A particle in a hexomino

· A · ·
· B · ·
C D E F

A to F are unit squares. Bound the lowest eigenvalue λ of the continuum −∇² in the lettered region, with ψ = 0 on its walls. How is the kinetic energy shared between the directions?

Bounds, including the ranges in percent, are rounded outwards (lower ones down, upper ones up). Gaps and those ranges come from the printed bounds.

Enlarging the region lowers λ, so the enclosing 4×3 box gives λ ≥ π²(1/16 + 1/9) ≥ 1.713. Rounding it into a disc of the same area 6 also lowers it (Faber–Krahn), so λ ≥ 2.4048²π/6 ≥ 3.028. Along a wall-to-wall chord of length ℓ, the kinetic energy is at least π²/ℓ² per unit probability. Summed over the axis-parallel chords through a point, 1/ℓ² is 1/16 + 1/9 = 25/144 in D; 1/16 + 1 = 17/16 in C, E and F; 1/9 + 1 = 10/9 in A and B. So λ ≥ 25π²/144 ≥ 1.713.

The inscribed 4×1 rectangle CDEF gives λ ≤ 17π²/16 ≤ 10.49. A better trial state mixes the normalized ground states of two rectangles, each extended by zero: u₁ on CDEF (4×1, level 10.49) and u₂ on ABD (1×3, level 10.97). Where they overlap, (∫uᵢuⱼ, ∫∇uᵢ·∇uⱼ) is (0.207, 0.356) for u₁u₂. These are rounded to the safe side, and ψ = 10u₁ + 9u₂ has ∫ψ² ≥ 218.26 and ∫|∇ψ|² ≤ 2001.65, so λ ≤ 9.171.

Hersch's method gives each shared edge its own number p, and adds p∫ψ² over that edge to the energy on one side and −p∫ψ² on the other, which changes nothing in total. Each square then separates into intervals with these Robin coefficients at their ends (∞ at walls), and λ is at least the lowest square's level. The table gives each interval's two coefficients and its ground state, with rounded constants and coordinates measured within the square, and adds up the exact levels, each rounded down.

square | x ends: ground state | y ends: ground state | level ≥
A | (∞, ∞): sin(πx) | (−1.7, ∞): sinh(1.55(1−y)) | 9.86 − 2.42 = 7.44
B | (∞, ∞): sin(πx) | (−1.6, 1.7): sinh(1.60(1−y) + 1.7) | 9.86 − 2.55 = 7.31
C | (∞, −1.7): sinh(1.55x) | (∞, ∞): sin(πy) | −2.42 + 9.86 = 7.44
D | (1.7, 1.6): cos(1.60x − 0.82) | (∞, 1.6): sin(2.20y) | 2.56 + 4.83 = 7.39
E | (−1.6, 1.7): sinh(1.60(1−x) + 1.7) | (∞, ∞): sin(πy) | −2.55 + 9.86 = 7.31
F | (−1.7, ∞): sinh(1.55(1−x)) | (∞, ∞): sin(πy) | −2.42 + 9.86 = 7.44

Hence λ ≥ 7.31, set by B and E. Subdividing tightens this. Each row below uses the optimal p on its grid for the lower bound, and Rayleigh–Ritz with piecewise biquadratic functions for the upper one. Graded parts grow as 1:3:5:… from both ends.

parts per side | numbers p | functions | lower | upper | gap/upper | time
1 | 5 | 11 | 7.38 | 8.26 | 11% | 20 ms
2 equal | 34 | 69 | 7.48 | 8.13 | 8.0% | 20 ms
4 equal | 164 | 329 | 7.73 | 8.05 | 4.0% | 40 ms
8 equal | 712 | 1425 | 7.87 | 8.03 | 2.0% | 0.1 s
8 graded | 712 | 1425 | 7.942 | 8.009 | 0.84% | 80 ms
16 graded | 2960 | 5921 | 7.986 | 8.006 | 0.25% | 0.4 s

The certificate's 7.31 closes 86% of the gap between Faber–Krahn's 3.028 and the upper bound 8.006.

Let T be the ground state's kinetic energy along the x axis. Multiplying that term by t is the same as dividing lengths along the axis by √t, and the new level is at most 8.006 + (t − 1)T.

t | lower | upper | hence
0.25 | 3.3972 | 3.4025 | T ≤ 6.15
0.64 | 6.352 | 6.375 | T ≤ 4.60
0.81 | 7.248 | 7.277 | T ≤ 3.99
1.21 | 8.547 | 8.581 | T ≥ 2.57
1.44 | 9.011 | 9.044 | T ≥ 2.28
4 | 11.543 | 11.566 | T ≥ 1.17

With 7.986 ≤ λ ≤ 8.006, T is 32% to 50% of λ along x (the best trial state has 40.3%).